Sharing the kinetic energy among the terms of the Cornell potential for strangeonium

In the continuum in three dimensions, H = −2∇² + V(r), in GeV and GeV⁻¹, for two quarks of mass 0.5, with V(r) = −0.4/r + 0.2r. Bound the lowest level E for ℓ = 0, ℓ = 1 and ℓ = 3 by splitting H into two one-term problems. Errors, in brackets, are relative to the kinetic energy.

Bounds are rounded outwards (lower ones down, upper ones up), and the scaled levels ε are rounded down. Errors come from the printed numbers.

Give each term a share x of T = −2∇². The lowest level of a sum is at least the sum of the lowest levels, which by scaling are 0.08ε/x for −0.4/r and 2·0.1^(2/3) x^(1/3) ε for 0.2r. Each ε is the level for coefficients of unit size. It depends on λ, where the centrifugal term is (λ² − ¼)/r². For −1/r, ε = −1/(1 + 2λ)². Validated node counts bound ε from below in the other cases. The best shares make ⟨T⟩ equal in the pieces' own ground states. Next, λ²/r² can have its own shares y, so that a piece's kinetic part is proportional to x(−d²/dr² − 1/(4r²)) + yλ²/r², and its own λ is λ√(y/x). The best y make the pieces agree on ⟨1/r²⟩ too. Moments are uncertified, as is a piece's slack, which is its energy in the true state minus its lowest level. Errors are measured from the middle of the true level's interval.

For ℓ = 0, λ = 0.5, and the true level has 0.8445970 < E < 0.8445971, ⟨T⟩ ≈ 0.396 and ⟨1/r²⟩ ≈ 0.307. With ε = −0.25 and 2.3381, equal shares give −0.0400 + 0.7996, or E ≥ 0.759 (22%), and ⟨T⟩ ≈ 0.0800 and 0.533. Shares 0.224 and 0.776 give −0.08929 + 0.92579, or E ≥ 0.8365 (2.0%), with ⟨T⟩ ≈ 0.399 and 0.398, and ⟨1/r²⟩ ≈ 0.399 and 0.287. With both kinds of share:
term | x | y | own λ | ε | level | ⟨1/r²⟩ | share of slack
−0.4/r | 0.14 | 0.342 | 0.78148 | −0.152236 | −0.08699 | 0.310 | 84%
0.2r | 0.86 | 0.658 | 0.43735 | 2.26712 | 0.92897 | 0.311 | 16%
This sums to E ≥ 0.8419 (0.68%), so y removes 67% of the error. The radial function exp(−½(r/b)²) has ⟨H⟩ ≈ 3/b² − 0.451352/b + 0.225676b. At b = 2.76 that is 0.39382 − 0.16353 + 0.62287, so E ≤ 0.8532 (2.2%). The radial function exp(−½(r/b)^1.6) has ⟨H⟩ ≈ 1.955931/b² − 0.3802639/b + 0.2788497b. At b = 2.22 that is 0.3968694 − 0.1712900 + 0.6190463, so E ≤ 0.844626 (0.0073%).

For ℓ = 1, λ = 1.5, and the true level has 1.3514041 < E < 1.3514042, ⟨T⟩ ≈ 0.516 and ⟨1/r²⟩ ≈ 0.0735. With ε = −0.0625 and 3.36125, equal shares give −0.0100 + 1.1495, or E ≥ 1.139 (41%), and ⟨T⟩ ≈ 0.0200 and 0.766. Shares 0.0983 and 0.9017 give −0.05086 + 1.39922, or E ≥ 1.3483 (0.60%), with ⟨T⟩ ≈ 0.517 and 0.517, and ⟨1/r²⟩ ≈ 0.0862 and 0.0725. With both kinds of share:
term | x | y | own λ | ε | level | ⟨1/r²⟩
−0.4/r | 0.044 | 0.125 | 2.5282 | −0.027262 | −0.0495673 | 0.0736
0.2r | 0.956 | 0.875 | 1.4350 | 3.29976 | 1.4006565 | 0.0736
This sums to E ≥ 1.35108 (0.063%), so y removes 90% of the error. The radial function r exp(−½(r/b)^1.7) has ⟨H⟩ ≈ 3.430801/b² − 0.25432673/b + 0.36224648b. At b = 2.58 that is 0.5154139 − 0.0985763 + 0.9345959, so E ≤ 1.351434 (0.0058%).

For ℓ = 3, λ = 3.5, and the true level has 2.1167770 < E < 2.1167771, ⟨T⟩ ≈ 0.746 and ⟨1/r²⟩ ≈ 0.0244. With ε = −0.015625 and 5.05092, equal shares give −0.0025 + 1.7274, or E ≥ 1.724 (53%), and ⟨T⟩ ≈ 0.00500 and 1.15. Shares 0.0409 and 0.9591 give −0.03056 + 2.14629, or E ≥ 2.1157 (0.14%), with ⟨T⟩ ≈ 0.747 and 0.746, and ⟨1/r²⟩ ≈ 0.0267 and 0.0244. With both kinds of share:
term | x | y | own λ | ε | level | ⟨1/r²⟩
−0.4/r | 0.016 | 0.0463 | 5.9539 | −0.00600208 | −0.0300104 | 0.0244
0.2r | 0.984 | 0.9537 | 3.4457 | 5.00901 | 2.1467440 | 0.0244
This sums to E ≥ 2.116733 (0.0059%), so y removes 96% of the error. The radial function r³ exp(−½(r/b)^1.7) has ⟨H⟩ ≈ 5.6246845/b² − 0.164997/b + 0.52110484b. At b = 2.75 that is 0.7437599 − 0.0599989 + 1.4330383, so E ≤ 2.116800 (0.0031%).